Inner projections for two anyons with statistics parameter 2/3 in a trap, with van der Waals repulsion

Two anyons in a plane gain the phase exp(iπα), α = 2/3, on exchange, and their wavefunction vanishes at contact. They have H = ½(p₁² + p₂² + r₁² + r₂²) + V in oscillator units, with V = 30/r⁶ at distance r. E is the lowest level with relative angular momentum α and an unexcited centre of mass.

Bounds are rounded outwards (lower ones down, upper ones up). Gaps come from the printed numbers.

Write the state as f(r) times the free r^(2/3) exp(−r²/4). On f, H = 8/3 + K + V, and means ⟨…⟩ have the weight r^(7/3) exp(−r²/2). Here Krᵏ = k rᵏ − k(k + 4/3) rᵏ⁻², so Kr = −(7/3)/r + r, Kr² = −20/3 + 2r² and Kr³ = −13r + 3r³. Its levels are 0, 2, 4, … ⟨Krᵏ⟩ = 0 and ⟨r⟩ = μ = √2 Γ(13/6)/Γ(5/3) ≈ 1.695560 give ⟨r⁻¹⟩ = (3/7)μ, ⟨r²⟩ = 10/3, ⟨r³⟩ = (13/3)μ, ⟨r⁴⟩ = 160/9, ⟨r⁵⟩ = (247/9)μ, ⟨r⁶⟩ = 3520/27, ⟨r⁷⟩ = (6175/27)μ, ⟨r⁸⟩ = 98560/81, ⟨r⁹⟩ = (191425/81)μ, ⟨r¹⁰⟩ = 3351040/243, ⟨r¹¹⟩ = (7082725/243)μ and ⟨r¹²⟩ = 134041600/729.

Schwarz's inequality gives V ≥ |g⟩⟨g|/⟨g²/V⟩ for any g. Choosing g = (K − ε)f makes this weaker repulsion solvable: it lifts as many of K's levels above ε as the quadratic form G = ⟨fg⟩ + ⟨g²/V⟩ has negative directions. Try f = 1, with Kf = 0 and 1/V = r⁶/30:
⟨r⁶f²⟩ = ⟨r⁶⟩ = 3520/27.
So G = (352/81)ε² − ε, negative from 0 to 0.230. Hence E − 8/3 ≥ 0.230.

At ε = 1.172, one level must be lifted:
f = 1 − 0.989r − 0.434r² + 0.0412r³
g ≈ 2.30767/r + 1.72133 − 0.365492r − 0.359352r² + 0.0753136r³ (used unrounded)
⟨fg⟩ ≈ −2.0281614
⟨g²/V⟩ ≈ 2.0281461.
G ≈ −0.0000153 < 0, so E − 8/3 ≥ 1.172. Bazley's projection on 1, 2, 4, 8 and 16 of K's eigenfunctions gives 0.230, 0.648, 1.179, 1.229 and 1.2524.

Building f from the first n of 1, r, r², …, with Rayleigh–Ritz in r², r³, r⁴, …, encloses E − 8/3. Gaps are relative to V's shift of this level, about 1.26.
n | lower | upper | gap | time
2 | 1.11 | 1.46 | 28% | 8 ms
3 | 1.12 | 1.32 | 16% | 10 ms
4 | 1.17 | 1.32 | 12% | 10 ms
6 | 1.249 | 1.277 | 2.2% | 20 ms
8 | 1.252 | 1.269 | 1.3% | 30 ms
12 | 1.2606 | 1.2629 | 0.18% | 60 ms
16 | 1.26175 | 1.26214 | 0.031% | 90 ms
24 | 1.261926 | 1.261963 | 0.0029% | 0.22 s
So 3.928592 ≤ E ≤ 3.928630.